A four-state model of the π population of C3 in 1,2-azaborine, bounded by hand

1,2-Azaborine, C₄H₆BN, is the planar ring NH–BH–CH–CH–CH–CH, numbered 1 to 6 in that order. The ring atoms lie on a circle in the yz plane, with z pointing from its centre to N1 and numbers increasing from +z towards +y, and outside bonds are radial. It has N1–B2 = 1.44, B2–C3 = 1.52, C3–C4 = 1.38, C4–C5 = 1.42, C5–C6 = 1.37, C6–N1 = 1.36, N–H = 1.01, B–H = 1.19 and C–H = 1.09 Å. Take the Coulomb Hamiltonian Ĥ of 6 π electrons (36 more are frozen) in 6 orbitals: π₁² π₂² π₃² of Hartree–Fock (RHF) in cc-pVDZ, and the 3 virtual π combinations closest to the STO-3G space. A is the π population of C3, the number of electrons in its atomic orbital. Atomic orbitals are the valence STO-3G functions, projected on the active orbitals and Löwdin-orthogonalized.

Keep only the RHF determinant Φ and the normalized parts π₃² → π₄² of ĤΦ, π₃ → π₄ of AΦ and π₂² → π₄² of ĤΦ. In that order, rounding defines a finite model. With rows separated by semicolons, the energy above Φ's, in 0.01 Eh, is
H = [0, 6, 0, 7; 6, 60, −2, 5; 0, −2, 33, 1; 7, 5, 1, 74],
and A = 1.0277 + 0.01B, with
B = [0, 0, 34, 0; 0, −20, 34, 0; 34, 34, −10, 0; 0, 0, 0, 3].
Enclose ⟨B⟩ in the lowest eigenvector ψ of H, whose eigenvalue is E₀. Bounds are rounded outwards.

The bounds on s² and 2sΔ, and the second proof's energy U, are rounded up before they are used. Widths and the percentage come from the printed numbers.

Without its first row and column, H has Gershgorin discs that start at 60 − 2 − 5 = 53, 33 − 2 − 1 = 30 and 74 − 5 − 1 = 68. By interlacing, its second eigenvalue is at least β = 30. The discs of B give −78 ≤ B ≤ 58. A trial vector with mean energy U and variance σ² is within an angle of ψ whose sine s obeys s² ≤ σ²/(σ² + (β − U)²). If B has mean b and variance Δ² in it, splitting ψ along and across it gives b − 2sΔ − s²(b + 78) ≤ ⟨B⟩ ≤ b + 2sΔ + s²(58 − b).

Φ itself has U = b = 0, σ² = 6² + 7² = 85 and Δ² = 34² = 1156. So s² ≤ 85/(85 + 30²) ≈ 0.0863, 2sΔ ≤ 20.0, and ⟨B⟩ lies in [−27, 26].

First-order perturbation theory gives (1, −6/60, 0/33, −7/74), and 20 times that rounds to v = (20, −2, 0, −2). Then v·v = 408, Hv = (−26, −10, 2, −18) and Bv = (0, 40, 612, −6), so U = −464/408 ≈ −1.13725, σ² = 1104/408 − U² ≈ 1.4125, b = −68/408 ≈ −0.167 and Δ² = 376180/408 − b² ≈ 922.0. So s² ≤ 1.4125/(1.4125 + 31.137²) ≈ 0.00146, 2sΔ ≤ 2.33, and ⟨B⟩ lies in [−2.7, 2.3].

Correcting each entry but the first by its residual over H_ii − U gives (20, −2 + 12.3/61.1, −2/34.1, −2 + 20.3/75.1), and 5 times that rounds to v = (100, −9, 0, −9). Then v·v = 10162, Hv = (−117, 15, 9, −11) and Bv = (0, 180, 3094, −27), so U = −11736/10162 ≈ −1.1548908, σ² = 14116/10162 − U² ≈ 0.055324, b = −1377/10162 ≈ −0.136 and Δ² = 9605965/10162 − b² ≈ 945.3. So s² ≤ 0.055324/(0.055324 + 31.155²) ≈ 5.70×10⁻⁵, 2sΔ ≤ 0.465, and ⟨B⟩ lies in [−0.61, 0.34].

A second proof needs no gap. If H + λB − L is positive, its mean in ψ gives λ⟨B⟩ ≥ L − E₀ ≥ L − U, with U = −1.15489 from the last v. Each L is just under the lowest eigenvalue of H + λB, found numerically, at the best of 12 round λ of each sign. For λ = 0.005 and L = −1.15807 that matrix is [1.15807, 6, 0.17, 7; 6, 61.05807, −1.83, 5; 0.17, −1.83, 34.10807, 1; 7, 5, 1, 75.17307]. Eliminating from the last row up, exactly but shown rounded, leaves [0.506241, 5.534408, 0.076882; 5.534408, 60.725504, −1.896513; 0.076882, −1.896513, 34.094767], then [0.506067, 5.538684; 5.538684, 60.620011], and finally 0.506067 − 5.538684²/60.620011 ≈ 1×10⁻⁵. All pivots are positive, so ⟨B⟩ ≥ (−1.15807 + 1.15489)/0.005 = −0.636.

For λ = −0.005 and L = −1.15496 that matrix is [1.15496, 6, −0.17, 7; 6, 61.25496, −2.17, 5; −0.17, −2.17, 34.20496, 1; 7, 5, 1, 75.13996]. Eliminating from the last row up, exactly but shown rounded, leaves [0.502844, 5.534203, −0.263159; 5.534203, 60.922248, −2.236542; −0.263159, −2.236542, 34.191652], then [0.500818, 5.516989; 5.516989, 60.775951], and finally 0.500818 − 5.516989²/60.775951 ≈ 9×10⁻⁶. All pivots are positive, so ⟨B⟩ ≤ (−1.15496 + 1.15489)/(−0.005) = 0.014.

The second proof's interval is 1.5 times narrower than the first proof's best. Together they put ⟨B⟩ in [−0.61, 0.014], and this model's ⟨A⟩ in [1.0216, 1.02784]. Diagonalization (uncertified) gives E₀ = −1.15581, a second eigenvalue of 32.8 against β = 30, and ⟨B⟩ = −0.310, of whose size the width is 201%. With all ¹A′ states of these orbitals, ⟨A⟩ would be 1.000; the bounds cover neither the truncation nor the rounding.